The curvature of the energy in N for atoms coupled to cavities on a triangle with a tail

The bonds ⟨ij⟩ are 1–2, 1–3, 2–3, 3–4. N bosonic excitations hop by −Σ t(bᵢ†bⱼ + bⱼ†bᵢ). On site 4 a two-level atom holds at most one, at energy δ, and elsewhere a cavity holds any number, at energy 0. With E(N) the lowest eigenvalue, is G = E(N + 1) + E(N − 1) − 2E(N) positive?
  (a) N = 2; t = 3 on 1–2, 3–4 and 1 elsewhere; δ = 0
  (b) N = 2; t = 3; δ = −4

Bounds are rounded outwards (lower ones down, upper ones up). Percentages come from the rounded numbers as printed.

(a) Take N = 1. Use the symmetric wavefunction ψ of the N positions, labelled by the sites' occupations. A hop from a site with n bosons then carries a factor n. No off-diagonal element is positive, so by Perron–Frobenius some ground state is nonnegative and has every symmetry. Up to the site permutation (1 2), the amplitudes (with their weights) are ψ₁ on 1000 (2), ψ₂ on 0010 (1), ψ₃ on 0001 (1). The weight w counts the configurations that share an amplitude, times N!/Π nᵢ!. H is symmetric for the squared norm Σ wψ², and ⟨H⟩ = Σ wψ(Hψ)/Σ wψ². On the amplitudes, H acts as
  (Hψ)₁ = −3ψ₁ − ψ₂
  (Hψ)₂ = −2ψ₁ − 3ψ₃
  (Hψ)₃ = −3ψ₂
For any positive ψ, the lowest level is a weighted average of the entry-by-entry ratios Hψ/ψ, as the overlap of ψ with that nonnegative ground state shows. So the least ratio is a lower bound (Barta), while ⟨H⟩ is an upper bound. ψ = (25, 27, 20) gives Hψ = (−102, −110, −81), with ratios of about −4.08, −4.07, −4.05. The least gives E(1) ≥ −4.08, and ⟨H⟩ = (−5100 − 2970 − 1620)/(1250 + 729 + 400) = −3230/793 ≤ −4.0731.

Take N = 2. The amplitudes (with their weights) are ψ₁ on 2000 (2), ψ₂ on 1100 (2), ψ₃ on 1010 (4), ψ₄ on 1001 (4), ψ₅ on 0020 (1), ψ₆ on 0011 (2). Now
  (Hψ)₁ = −6ψ₂ − 2ψ₃
  (Hψ)₂ = −6ψ₁ − 2ψ₃
  (Hψ)₃ = −ψ₁ − ψ₂ − 3ψ₃ − 3ψ₄ − ψ₅
  (Hψ)₄ = −3ψ₃ − 3ψ₄ − ψ₆
  (Hψ)₅ = −4ψ₃ − 6ψ₆
  (Hψ)₆ = −2ψ₄ − 3ψ₅
ψ = (27, 27, 27, 19, 24, 14) gives Hψ = (−216, −216, −216, −152, −192, −110), with ratios of about −8, −8, −8, −8, −8, −7.86. The least gives E(2) ≥ −8, and ⟨H⟩ = (−11664 − 11664 − 23328 − 11552 − 4608 − 3080)/(1458 + 1458 + 2916 + 1444 + 576 + 392) ≤ −7.9932.

Take N = 3. The amplitudes (with their weights) are ψ₁ on 3000 (2), ψ₂ on 2100 (6), ψ₃ on 2010 (6), ψ₄ on 2001 (6), ψ₅ on 1110 (6), ψ₆ on 1101 (6), ψ₇ on 1020 (6), ψ₈ on 1011 (12), ψ₉ on 0030 (1), ψ₁₀ on 0021 (3). Now
  (Hψ)₁ = −9ψ₂ − 3ψ₃
  (Hψ)₂ = −3ψ₁ − 6ψ₂ − ψ₃ − 2ψ₅
  (Hψ)₃ = −ψ₁ − ψ₂ − 3ψ₄ − 6ψ₅ − 2ψ₇
  (Hψ)₄ = −3ψ₃ − 6ψ₆ − 2ψ₈
  (Hψ)₅ = −2ψ₂ − 6ψ₃ − 3ψ₆ − 2ψ₇
  (Hψ)₆ = −6ψ₄ − 3ψ₅ − 2ψ₈
  (Hψ)₇ = −2ψ₃ − 2ψ₅ − 3ψ₇ − 6ψ₈ − ψ₉
  (Hψ)₈ = −ψ₄ − ψ₆ − 3ψ₇ − 3ψ₈ − ψ₁₀
  (Hψ)₉ = −6ψ₇ − 9ψ₁₀
  (Hψ)₁₀ = −4ψ₈ − 3ψ₉
ψ = (39, 39, 37, 25, 37, 25, 32, 18, 27, 13) gives Hψ = (−462, −462, −439, −297, −439, −297, −379, −213, −309, −153), with ratios of about −11.85, −11.85, −11.86, −11.88, −11.86, −11.88, −11.84, −11.83, −11.44, −11.77. The least gives E(3) ≥ −11.88, and ⟨H⟩ = (−36036 − 108108 − 97458 − 44550 − 97458 − 44550 − 72768 − 46008 − 8343 − 5967)/(3042 + 9126 + 8214 + 3750 + 8214 + 3750 + 6144 + 3888 + 729 + 507) ≤ −11.8496.

Hence G ≥ −11.88 − 4.08 − 2·(−7.9932) = 0.0264 and G ≤ −11.8496 − 4.0731 − 2·(−8) = 0.0773, a range of 80% of the uncertified numerical value 0.0635. So G > 0, and at any chemical potential μ strictly between −3.9132 and −3.8868, E − μN is lower at N = 2 than at 1 or 3.

(b) Take N = 1. Up to the site permutation (1 2), the amplitudes (with their weights) are ψ₁ on 1000 (2), ψ₂ on 0010 (1), ψ₃ on 0001 (1). Now
  (Hψ)₁ = −3ψ₁ − 3ψ₂
  (Hψ)₂ = −6ψ₁ − 3ψ₃
  (Hψ)₃ = −3ψ₂ − 4ψ₃
ψ = (13, 18, 17) gives Hψ = (−93, −129, −122), with ratios of about −7.15, −7.17, −7.18. The least gives E(1) ≥ −122/17 ≥ −7.1765, and ⟨H⟩ = (−2418 − 2322 − 2074)/(338 + 324 + 289) = −6814/951 ≤ −7.1650.

Take N = 2. The amplitudes (with their weights) are ψ₁ on 2000 (2), ψ₂ on 1100 (2), ψ₃ on 1010 (4), ψ₄ on 1001 (4), ψ₅ on 0020 (1), ψ₆ on 0011 (2). Now
  (Hψ)₁ = −6ψ₂ − 6ψ₃
  (Hψ)₂ = −6ψ₁ − 6ψ₃
  (Hψ)₃ = −3ψ₁ − 3ψ₂ − 3ψ₃ − 3ψ₄ − 3ψ₅
  (Hψ)₄ = −3ψ₃ − 7ψ₄ − 3ψ₆
  (Hψ)₅ = −12ψ₃ − 6ψ₆
  (Hψ)₆ = −6ψ₄ − 3ψ₅ − 4ψ₆
ψ = (23, 23, 30, 25, 38, 27) gives Hψ = (−318, −318, −417, −346, −522, −372), with ratios of about −13.83, −13.83, −13.9, −13.84, −13.74, −13.78. The least gives E(2) ≥ −139/10 = −13.9, and ⟨H⟩ = (−14628 − 14628 − 50040 − 34600 − 19836 − 20088)/(1058 + 1058 + 3600 + 2500 + 1444 + 1458) ≤ −13.8352.

Take N = 3. The amplitudes (with their weights) are ψ₁ on 3000 (2), ψ₂ on 2100 (6), ψ₃ on 2010 (6), ψ₄ on 2001 (6), ψ₅ on 1110 (6), ψ₆ on 1101 (6), ψ₇ on 1020 (6), ψ₈ on 1011 (12), ψ₉ on 0030 (1), ψ₁₀ on 0021 (3). Now
  (Hψ)₁ = −9ψ₂ − 9ψ₃
  (Hψ)₂ = −3ψ₁ − 6ψ₂ − 3ψ₃ − 6ψ₅
  (Hψ)₃ = −3ψ₁ − 3ψ₂ − 3ψ₄ − 6ψ₅ − 6ψ₇
  (Hψ)₄ = −3ψ₃ − 4ψ₄ − 6ψ₆ − 6ψ₈
  (Hψ)₅ = −6ψ₂ − 6ψ₃ − 3ψ₆ − 6ψ₇
  (Hψ)₆ = −6ψ₄ − 3ψ₅ − 4ψ₆ − 6ψ₈
  (Hψ)₇ = −6ψ₃ − 6ψ₅ − 3ψ₇ − 6ψ₈ − 3ψ₉
  (Hψ)₈ = −3ψ₄ − 3ψ₆ − 3ψ₇ − 7ψ₈ − 3ψ₁₀
  (Hψ)₉ = −18ψ₇ − 9ψ₁₀
  (Hψ)₁₀ = −12ψ₈ − 3ψ₉ − 4ψ₁₀
ψ = (15, 15, 19, 14, 19, 14, 23, 15, 28, 16) gives Hψ = (−306, −306, −384, −287, −384, −287, −471, −306, −558, −328), with ratios of about −20.4, −20.4, −20.21, −20.5, −20.21, −20.5, −20.48, −20.4, −19.93, −20.5. The least gives E(3) ≥ −41/2 = −20.5, and ⟨H⟩ = (−9180 − 27540 − 43776 − 24108 − 43776 − 24108 − 64998 − 55080 − 15624 − 15744)/(450 + 1350 + 2166 + 1176 + 2166 + 1176 + 3174 + 2700 + 784 + 768) ≤ −20.3604.

Hence G ≥ −20.5 − 7.1765 − 2·(−13.8352) = −0.0061 and G ≤ −20.3604 − 7.165 − 2·(−13.9) = 0.2746, a range of 195% of the numerical value 0.144. These bounds leave its sign open.